Anisotropic chiral two-photon Rabi model with a Stark term and a Kerr term: lowest level of a sector

A doublet (σz = ±1, σ₊ = σ₋† = |↑⟩⟨↓|) couples to untruncated oscillators a and b. In units of a's quantum,
H = a†a + 2b†b + 0.5σz + 0.5σz a†a + 0.02a†²a² + 0.3(a²σ₊ + a†²σ₋) + 0.6(b†²σ₊ + b²σ₋).
Enclose the lowest energy E among the states that H connects to |0,0,↑⟩ (no quanta in a, none in b).

Bounds are rounded outwards (lower ones down, upper ones up). Gaps, misses and percentage errors come from the printed numbers.

b²σ₋ annihilates |0,0,↑⟩, and a†²σ₋ and b†²σ₊ alternately generate |0,0,↑⟩, |2,0,↓⟩, |2,2,↑⟩, |4,2,↓⟩, |4,4,↑⟩, …. In this chain d(n) = ⟨n|H|n⟩ and β(n) = ⟨n−1|H|n⟩², counting sites from 0.
|2j,2j,↑⟩: d(2j) = 2j + 2(2j) + 0.5 + 0.5(2j) + 0.02(2j)(2j−1) = 0.08j² + 6.96j + 0.5, β(2j) = 0.36(2j)(2j−1).
|2j+2,2j,↓⟩: d(2j+1) = (2j+2) + 2(2j) − 0.5 − 0.5(2j+2) + 0.02(2j+2)(2j+1) = 0.08j² + 5.12j + 0.54, β(2j+1) = 0.09(2j+2)(2j+1).
Thus d = 0.5, 0.54, 7.54, 5.74, 14.74, 11.1, 22.1, 16.62, … and β = 0, 0.18, 0.72, 1.08, 4.32, 2.7, 10.8, 5.04, ….

For any weight q > 0, a link can lower the energy by at most qψ(n)² + (β/q)ψ(n−1)², by a completed square. So H ≥ diag R, with R(n) = d(n) − q(n) − β(n+1)/q(n+1) and q(0) = 0. The weights q(2j) = 3(2j) and q(2j+1) = 0.2(2j+2) give
R(2j) = 0.08j² + 6.96j + 0.5 − 3(2j) − 0.45(2j+1) = 0.08j² + 0.06j + 0.05,
R(2j+1) = 0.08j² + 5.12j + 0.54 − 0.2(2j+2) − 0.12(2j+1) = 0.08j² + 4.48j + 0.02.
So R = 0.05, 0.02, 0.19, 4.58, 0.49, … and E ≥ R(1) = 0.02.

Now keep sites 0 to 3 exact. For the tail, q(2j) = 3.2(2j) and q(2j+1) = 1.25(2j+2) give
R(2j) = 0.08j² + 6.96j + 0.5 − 3.2(2j) − 0.072(2j+1) = 0.08j² + 0.416j + 0.428,
R(2j+1) = 0.08j² + 5.12j + 0.54 − 1.25(2j+2) − 0.1125(2j+1) = 0.08j² + 2.395j − 2.0725.
Beyond site 3, R(n) ≥ R(4) = 1.58 ≥ x = 0.044, so there the pivots of H − x, eliminated inwards by p(n) = d(n) − x − β(n+1)/p(n+1), are at least q(n). From q(4) = 12.8, rounding down:
p(3): 5.696 − 4.32/12.8 → 5.358
p(2): 7.496 − 1.08/5.358 → 7.294
p(1): 0.496 − 0.72/7.294 → 0.397
p(0): 0.456 − 0.18/0.397 → 0.002
All are positive, so E ≥ 0.044. The state ψ = (47, −50, 6, −1) has Σψ² = 4746 and Σdψ² = 1104.5 + 1350 + 271.44 + 5.74 = 2731.68, and the links subtract 2(2350√0.18 + 300√0.72 + 6√1.08) ≥ 2515.6, so ⟨H⟩ ≤ (2731.68 − 2515.6)/4746 ≤ 0.046.

The coupling lowers the level by S = d(0) − E ≈ 0.455. Each row is a separate certificate, whose pivots keep more digits than the worked ones.
last site kept | lower (pivots) | upper (chain cut there) | gap/S | time
1 | 0.037 | 0.096 | 0.13 | 4 ms
2 | 0.0452 | 0.0468 | 0.0035 | 4 ms
3 | 0.045358 | 0.045445 | 1.9e-4 | 4 ms
4 | 0.0453686 | 0.0453707 | 4.6e-6 | 4 ms
5 | 0.045369253 | 0.045369326 | 1.6e-7 | 5 ms

The bound 0.02 misses by 5.6% of S, of which 64% is ⟨R⟩ − R(1) and 36% the dropped squares. Uncertified, ⟨a†a⟩ ≈ 1.08, ⟨b†b⟩ ≈ 0.0149 and ⟨σz⟩ ≈ −0.062.

Second-order perturbation theory about site 0 gives 0.5 − 0.18/0.04 ≈ −4.000, which is too low by 889% of S. Fourth order adds (0.18/0.04²)(0.18/0.04 − 0.72/7.04) ≈ 494.744, and the sum, 490.744, is too high by 107846% of S.

With the couplings scaled by λ, new round weights, and the miss and S taken from each row's upper bound:
λ | bound from the least R | E | its miss/S
0.25 | 0.40750 | [0.40944, 0.40945] | 2.2%
0.5 | 0.2750 | [0.2952, 0.2953] | 9.9%
1.5 | −0.3100 | [−0.2336, −0.2335] | 10%
2 | −0.700 | [−0.547, −0.546] | 15%
3 | −2.044 | [−1.341, −1.340] | 38%